The inverse-distance sum at C in CAs from energy bounds alone

CAs has a bond of 1.67 Å, with z pointing from C to As. Ĥ is the Coulomb Hamiltonian of 9 electrons (30 more are frozen) in 8 orbitals: 8σ² 9σ² 4π⁴ 10σ¹ of Hartree–Fock (ROHF) in cc-pVTZ, and the 3 virtual combinations closest to the STO-3G space. Its rounded integrals define a finite-basis problem, not the continuum one. Energies are in mEh, with totals counted from E(ROHF) = −2271.959 Eh. The spin-averaged Fock levels are 8σ −929 (51% on C), 9σ −560 (79% on As), 4π −371 (53% on As), 10σ −241 (87% on C), 5π 145 (53% on C) and 11σ 526 (60% on As). Percentages are uncertified weights of orbitals on atoms and, below, of vectors in excitations i → a of the ROHF determinant (only the largest are listed).

ψ is the lowest of 616 ²A₁ states (in C₂v), and A is the inverse-distance sum at C, Σ1/r over the active electrons, with r measured from the C nucleus (in a₀⁻¹). Operators are projected on these states. Enclose ⟨A⟩ in ψ from the concavity of the lowest energy of Ĥ + λA, using a sharp floor under the second level and these trial states, found anew at each λ in fixed orbitals: configuration interaction truncated by excitation rank. Bounds are rounded outwards. Widths are taken from the printed bounds; other table entries, intermediate steps and diagnostics use unrounded values.

As exceptions, the worked example's bounds on ⟨A⟩, its δ, each λ* and ratios quoted in the text come from the printed numbers. The Ritz bound U is rounded up, and Temple's L down.

Shell by shell, ROHF gives 2×0.6816 (8σ) + 2×0.3970 (9σ) + 4×0.4956 (4π) + 0.7634 (10σ) ≈ 4.903. A's spectrum lies between A₋ = 3.18 and A₊ = 7.48. With ψ as a trial state, the lowest ²A₁ level of Ĥ + λ(A − 4.9) obeys E₀(λ) ≤ E₀(0) + λ(⟨A⟩ − 4.9). So ⟨A⟩ is enclosed by a Ritz bound U ≥ E₀(0) and Temple's L = E − σ²/(β − E) ≤ E₀(±λ), where E and σ are a trial state's mean energy and spread. β is the second level (at λ = 0, 49% 4π → 5π) rounded down, and is proved by an untimed Cholesky factorization after lifting the lowest state. λ is in mEh per a₀⁻¹.

CISDTQ (478 functions) has U = −121.32. At λ = 100, L = −121.925 − 37.823²/(52 + 121.925) ≈ −130.16, so ⟨A⟩ ≥ 4.9 + (−130.16 + 121.32)/100 ≈ 4.81. At λ = −100, L = −127.527 − 36.384²/(37 + 127.527) ≈ −135.58, so ⟨A⟩ ≤ 4.9 + (−121.32 + 135.58)/100 ≈ 5.05.
λ | E | σ | β | L | ⟨A⟩
−500 | −221.59 | 64.0 | −76 | −249.75 | ≤ 5.16
−200 | −140.56 | 43.4 | 19 | −152.38 | ≤ 5.06
−100 | −127.53 | 36.4 | 37 | −135.58 | ≤ 5.05
−50 | −123.57 | 34.5 | 43 | −130.74 | ≤ 5.09
−20 | −122.02 | 34.2 | 46 | −128.96 | ≤ 5.29
0 | −121.32 | 34.2 | 48 | −128.24 | –
20 | −120.90 | 34.5 | 50 | −127.88 | ≥ 4.57
50 | −120.77 | 35.4 | 51 | −128.08 | ≥ 4.76
100 | −121.93 | 37.8 | 52 | −130.16 | ≥ 4.81
200 | −129.37 | 44.5 | 50 | −140.39 | ≥ 4.80
500 | −193.13 | 56.9 | 1 | −209.79 | ≥ 4.72

Summed over excited states, the uncertified curvature −E₀″(0) is χ = 2×0.168²/422 (34% 4π → 5π) + 2×0.149²/634 (35% 4π² → 10σ 11σ) + 2×0.136²/756 (36% 9σ → 11σ) + 2×0.164²/849 (32% 9σ → 11σ) + … ≈ 0.000699. If the uncertainty δ = U − L(0) = 6.92 and χ stayed constant, ±λ would give a width of 2δ/λ + χλ, which is least, 0.20, at λ* = √(13.84/0.000699) ≈ 140. Of the actual 0.24, rounding aside, about 65% comes from the errors of L, 30% from curvature and the rest from the error of U.

For each trial space, trying round λ in a range set by λ*, the excitation gap and A's spread, and with the width in units of 0.0247, the distance from ROHF's 4.9027 to the uncertified true 4.9274:
trial | dimension | ms each | δ | λ* | best λ tried | lower | upper | width
ROHF | 1 | <0.1 | 2900 | 2900 | 200, −100 | A₋ | A₊ | 170
CIS | 12 | 0.2 | 2400 | 2600 | ±500 | 3.4 | A₊ | 170
CISD | 79 | 0.2 | 140 | 630 | ±500 | 4.1 | 6.0 | 77
CISDT | 258 | 2 | 100 | 530 | ±500 | 4.68 | 5.24 | 23
CISDTQ | 478 | 7 | 6.9 | 140 | ±100 | 4.81 | 5.05 | 9.7
CISDTQ5 | 588 | 11 | 2.4 | 83 | ±100 | 4.87 | 4.99 | 4.9
CISDTQ56 | 614 | 13 | 0.013 | 6.1 | ±5 | 4.9228 | 4.9318 | 0.36

From CISDTQ to CISDTQ56, δ shrinks 530-fold and the width 27-fold. The ROHF value, 4.90267, is first excluded by CISDTQ56, and that proves that correlation in this space raises ⟨A⟩ by 0.0201 to 0.0292 a₀⁻¹. Of the uncertified shift, 0.0247, changes of occupation (chiefly 8σ −0.016, 9σ −0.035, 4π −0.207, 5π +0.220 and 11σ +0.026) supply 0.0340. The other −0.0093 is off-diagonal, A_pq times the density matrix, with its largest terms from 4π–5π (4×0.260×0.0116 ≈ 0.012), 8σ–11σ (2×0.233×(−0.0218) ≈ −0.010) and 10σ–11σ (2×0.169×(−0.0267) ≈ −0.0090).

Varying C–As, with new orbitals but λ kept near its best value above, CISDTQ56 gives:
C–As | ROHF value | β − U | δ | λ | lower | upper
1.50 Å | 5.119 | 193 | 0.0040 | ±5 | 5.1302 | 5.1353
1.67 Å | 4.903 | 170 | 0.013 | ±5 | 4.9228 | 4.9318
2.00 Å | 4.587 | 115 | 0.035 | ±10 | 4.631 | 4.646
2.30 Å | 4.383 | 78 | 0.037 | ±10 | 4.463 | 4.479
2.70 Å | 4.19 | 43 | 0.025 | ±10 | 4.335 | 4.349

So ⟨A⟩ falls at each step from 1.50 Å to 2.70 Å.